12 + 10 + 3 unequal charges on the sphere S² with the Riesz repulsion 1/r²

25 classical particles lie on the unit sphere in ℝ³: 12 of kind A with charge q = 1, 10 of kind B with charge q = 3 and 3 of kind C with charge q = 4. A pair at chord distance r has the energy qq′ times 1/r². Enclose the lowest total energy E₀.

Bounds are rounded outwards (lower ones down, upper ones up). Unless stated otherwise, gaps come from the printed bounds.

With t = x·y = 1 − r²/2, two unit charges have f(t) = 1/(2 − 2t). The zonal polynomials of S² are P₁ = t, P₂ = (3t² − 1)/2, P₃ = (5t³ − 3t)/2, P₄ = (35t⁴ − 30t² + 3)/8, … By the addition theorem, Σ_ij z_i z_j P_k(t_ij) ≥ 0 for any weights z.

First take z = q. Then any h = Σ c_k P_k ≤ f with c₁, c₂, … ≥ 0 gives E₀ ≥ [2916c₀ − 150h(1)]/2, as Σq = 54 and Σq² = 150. That is the Delsarte–Yudin problem for M = 486/25 ≈ 19.44 equal particles. If their low multipoles vanished, a particle's partners would have Σ t^j = M⟨t^j⟩ − 1, with the uniform average ⟨t^j⟩, that is −1, 5.48, −1, 2.888, −1, 1.7771, … The best h of degree m touches f at the nodes t of their Gauss or Radau rule, with weights w, and proves 75 Σ w f. The table uses the unrounded t and w.
m | t (w) | f(t) | lower bound
1 | −0.054 (18.44) | 0.4743 | 655
2 | −1 (4.56), 0.257 (13.88) | 0.2500, 0.6728 | 785
3 | −0.607 (9.04), 0.478 (9.4) | 0.3111, 0.9574 | 885
4 | −1 (1.97), −7/20 (9.16), 4/7 (7.31) | 0.2500, 0.3704, 1.167 | 930.9
5 | −0.803 (4.74), −0.114 (7.82), 0.629 (5.88) | 0.2774, 0.4489, 1.348 | 955.9
6 | −1 (0.94), −0.664 (5.19), −0.015 (6.92), 0.646 (5.4) | 0.2500, 0.3006, 0.4926, 1.414 | 962.1

A single h touches f at the same t for all pairs, whatever their charges. Instead give pairs of the kinds a and b their own h_ab = c_ab + Σ G_k[a, b] P_k ≤ f. If the matrices G_k are positive semidefinite, each multipole term T_k = ½ Σ_ij q_i q_j G_k[a_i, a_j] P_k(t_ij) is nonnegative, and E is a constant plus Σ_pairs qq′(f − h_ab) + Σ T_k. A certificate of degree 3, checked in interval arithmetic, is
h_AA = 0.7491 + 1.074 P₁ + 0.778 P₂ + 0.488 P₃
h_AB = 0.7462 + 0.981 P₁ + 0.666 P₂ + 0.356 P₃
h_AC = 0.7412 + 0.942 P₁ + 0.62 P₂ + 0.31 P₃
h_BB = 0.7338 + 0.897 P₁ + 0.572 P₂ + 0.26 P₃
h_BC = 0.7261 + 0.861 P₁ + 0.532 P₂ + 0.226 P₃
h_CC = 0.7175 + 0.827 P₁ + 0.495 P₂ + 0.197 P₃
The G_k pass an exact positivity test, with determinants 4.4×10⁻⁷, 1.1×10⁻⁷, 0. The constant is qq′c_ab for each pair, less ½q² Σ_k G_k[a, a] for each particle:
E₀ ≥ 66 × 0.7491 + 360 × 0.7462 + 144 × 0.7412 + 405 × 0.7338 + 360 × 0.7261 + 48 × 0.7175 − 6 × 2.34 − 45 × 1.729 − 24 × 1.519 = 889.5294.

Semidefinite programs give the best certificates. The middle columns are the dual optimum's nearest shell with at least 0.05 partners, as t (partners), and are uncertified.
degree | A around A | A around B | A around C | B around B | B around C | C around C | lower bound | seconds
1 | 0.013 (11) | −0.024 (12) | −0.043 (12) | −0.064 (9) | −0.083 (10) | −0.103 (2) | 656 | 0.06
2 | 0.35 (7.41) | 0.298 (9.24) | 0.272 (9.43) | 0.242 (6.44) | 0.215 (8.23) | 0.186 (0.84) | 787 | 0.1
3 | 0.592 (6.72) | 0.528 (5.44) | 0.497 (6.29) | 0.458 (5.05) | 0.422 (4.73) | 0.385 (1.35) | 889.8 | 0.1
5 | 0.776 (4.37) | 0.696 (2.96) | 0.655 (3.71) | 0.599 (3.43) | 0.549 (3.18) | 0.494 (1.07) | 968.6 | 0.2
8 | 0.843 (1.11) | 0.744 (3.01) | 0.708 (4.84) | 0.607 (2.9) | 0.548 (2.89) | −0.03 (1.53) | 985.48 | 0.4
13 | 0.831 (0.64) | 0.748 (3.25) | 0.714 (4.81) | 0.629 (2.34) | 0.579 (2.19) | 0.066 (1.26) | 987.57 | 0.9
22 | 0.831 (0.63) | 0.749 (3.25) | 0.714 (4.8) | 0.628 (2.34) | 0.579 (2.2) | 0.059 (1.34) | 987.59 | 2.1

The best of 800 numerical descents (point group C1) has its nearest pairs in these ranges (up to four in a row).
pairs | t (partners) | energy of all such pairs
A around A | 0.85 to 0.78 (1.67), 0.51 (0.17), 0.44 to 0.33 (1.5), 0.24 to 0.003 (2) | 55.40
A around B | 0.78 to 0.68 (2.7), 0.4 to 0.12 (2.7), 0.03 to −0.26 (2.4), −0.32 (0.1) | 289.71
A around C | 0.74 to 0.69 (3.67), 0.33 (0.33), 0.25 to 0.13 (2.67), −0.05 to −0.14 (1.33) | 123.35
B around B | 0.66 to 0.59 (2.6), 0.31 (0.2), 0.19 to 0.05 (1.4), −0.05 to −0.06 (0.4) | 277.32
B around C | 0.63 to 0.56 (2), 0.49 (0.33), 0.25 to 0.05 (2.67), −0.17 to −0.27 (1) | 216.61
C around C | 0.52 (0.67), −0.53 to −0.59 (1.33) | 26.94
So 987.59 ≤ E₀ ≤ 989.33. Relative to the upper bound, the gap is 2.8% with a single h of degree 6, and with matrices 34% at degree 1, 20% at 2, 10% at 3, 2.1% at 5, 0.39% at 8, 0.18% at 13 and 0.18% at 22.

From unrounded values, the last gap comes from T₃ (12%), T₂ (12%), f − h on AB pairs (11%), T₇ (10%) and other terms, each no larger (55% in all). In the degree-22 certificate, the top eigenvectors of G₁, G₂, …, times the charges, weight a C 3.13, 2.71, 2.23, 1.71, 1.16, 0.58, −0.04, −0.71 times as much as an A, against the charge ratio 4.